Twelve spin-polarized electrons on Haldane's sphere at 2l = 16 with V₁ repulsion

N = 12 spin-polarized electrons share the 17 orbitals of one Landau level on a sphere, a finite shell with l = 8. That is one flux quantum below the value 2l = (5/3) N − 3 of the Read–Rezayi ν = 3/5 state. With n_m the number of pairs of angular momentum 2l − m (m odd), and Haldane's pseudopotentials V_m as coefficients,
H = n₁.
Bound the ground-state energy E.

After allowing for any numerical error, bounds are rounded outwards (lower ones down, upper ones up), and the certificate's constant down. Gaps come from the printed numbers.

The 8 numbers n_m ≥ 0 sum to 66. Spread evenly over the pair states they give 15.04412, the mean energy of all 6,188 states. The occupations 01111110001111110 of the L_z orbitals give E ≤ 13.29057. An unrestricted determinant (0.1 s) gives E ≤ 13.07837. The best vector in 252 occupation states (30 ms) gives E ≤ 12.76471. Gaps to the best upper bound are given as shares of the 2.27941 gained below that mean.

Minimizing ⟨H⟩ over mean n_m, under conditions that every state obeys, bounds E from below. The rank-k density multipole has the square G_k = 12 + 2 Σ R_k(m) n_m ≥ 0, where the 6j symbol in R_k(m) = 17(−1)^m{8 8 16−m; 8 8 k} makes it a polynomial in x = (16 − m)(17 − m)/144 − 1: R₁ = x, R₂ = (144 x² + x − 48)/95. The five holes form h_m = n_m − (7/17) w_m ≥ 0 pairs in a channel of w_m states, so n₁ ≥ 217/17, n₃ ≥ 189/17, n₅ ≥ 161/17 and so on.
The G_k with k ≤ 2 leave the bound at the trivial 0.
With G₁, …, G₃ alone, the minimum 7.41871 has n₁ ≈ 7.418719, n₃ ≈ 30.07, n₉ ≈ 20.44 and n₁₁ ≈ 8.07, where R₃ ≈ −0.246, −0.373, 0.360, −0.039 and G₁ = G₂ = G₃ = 0. Dually, with rounded multipliers, every V_m ≥ 0.3325 + 0.9330 R₁ + 0.9767 R₂ + 0.5127 R₃, and Σ R_k n_m ≥ −6, so E ≥ 66·0.3325 − 6·2.4224 ≥ 7.41060.
With G₁, …, G₄ alone, the minimum 8.54329 has n₁ ≈ 8.54329, n₃ ≈ 26.70, n₇ ≈ 7.13, n₉ ≈ 19.28 and n₁₅ ≈ 4.34, where R₄ ≈ −0.456, 0.095, −0.039, −0.420, 0.861 and G₁ = G₂ = G₃ = G₄ = 0. Dually, again with rounded multipliers, every V_m ≥ 0.4080 + 1.0226 R₁ + 1.0959 R₂ + 0.7118 R₃ + 0.2353 R₄, so E ≥ 66·0.4080 − 6·3.0656 ≥ 8.53440.
With G₁, …, G₈ alone, the minimum 9.03370 has n₁ ≈ 9.0337, n₃ ≈ 23.85, n₅ ≈ 5.40, n₇ ≈ 6.50, n₉ ≈ 8.82, n₁₁ ≈ 11.27 and n₁₅ ≈ 1.13, where R₈ ≈ −0.095, −0.354, 0.319, −0.291, 0.156, 0.136, 0.500 and G₁ = G₂ = G₃ = G₄ = G₇ = G₈ = 0.
With G₁, …, G₁₀ alone, the minimum 9.95603 has n₁ ≈ 9.95603, n₃ ≈ 19.95, n₅ ≈ 10.36, n₇ ≈ 5.94, n₉ ≈ 7.58, n₁₁ ≈ 8.09 and n₁₃ ≈ 4.12, where R₁₀ ≈ −0.012, −0.202, −0.252, 0.304, −0.318, 0.331, −0.316 and G₁ = G₂ = G₃ = G₈ = G₉ = G₁₀ = 0.
Each row gives the bound, and the multipole that its minimum violates most, both from unrounded n_m.
conditions | E ≥ | gap | worst multipole | time
G_k, k ≤ 2 | 0.00000 | 560% | G₃ = −44 | <1 ms
G_k, k ≤ 3 | 7.41871 | 235% | G₇ = −12 | <1 ms
G_k, k ≤ 4 | 8.54329 | 185% | G₇ = −16 | <1 ms
G_k, k ≤ 5 | 8.54329 | 185% | G₇ = −16 | 1 ms
G_k, k ≤ 6 | 8.54329 | 185% | G₇ = −16 | 1 ms
G_k, k ≤ 8 | 9.03370 | 164% | G₉ = −9.6 | 2 ms
G_k, k ≤ 10 | 9.95603 | 123% | G₁₅ = −0.92 | 2 ms
G_k, k ≤ 12 | 9.95603 | 123% | G₁₅ = −0.92 | 2 ms
G_k, k ≤ 16 | 9.96842 | 123% | all ≥ 0 | 3 ms
all G_k, holes | 12.76470 | 0.00044% | all ≥ 0 | 6 ms

A rounded certificate for the full linear program subtracts
h₁
from H, leaving the constant 12.7647058 and pair energies ≥ 0.0000000. So E ≥ 0 + 12.7647058 ≥ 12.76470.

In all, 12.76470 ≤ E ≤ 12.76471.

The mean n_m at each optimum, and the structure factor from all the unrounded n_m (uncertified):
m | x | spread evenly | linear program | best trial
1 | 0.67 | 15.04 | 12.76 | 12.76
3 | 0.26 | 13.10 | 15.31 | 13.76
5 | −0.08 | 11.16 | 9.47 | 12.69
7 | −0.38 | 9.22 | 7.82 | 9.19
9 | −0.61 | 7.28 | 11.67 | 7.14
11 | −0.79 | 5.34 | 4.83 | 5.24
13 | −0.92 | 3.40 | 2.90 | 3.62
15 | −0.99 | 1.46 | 1.24 | 1.61
G_k/12 for k = 1, …, 12, linear program: 0, 0.21, 0.48, 0.09, 0.83, 0.73, 0, 0.32, 0.34, 0, 0.39, 0.67.
Best trial: 0.04, 0.12, 0.34, 0.64, 0.47, 0.39, 0.39, 0.38, 0.32, 0.23, 0.22, 0.25.

With the same H and other fluxes:
2l | E ≥ | E ≤
14 | 16.19999 | 16.20001
15 | 14.50000 | 14.50001
16 | 12.76470 | 12.76471
17 | 11.00000 | 11.00001
The cusp E(15) + E(17) − 2E(16) lies between −0.02942 and −0.02938, so it is negative.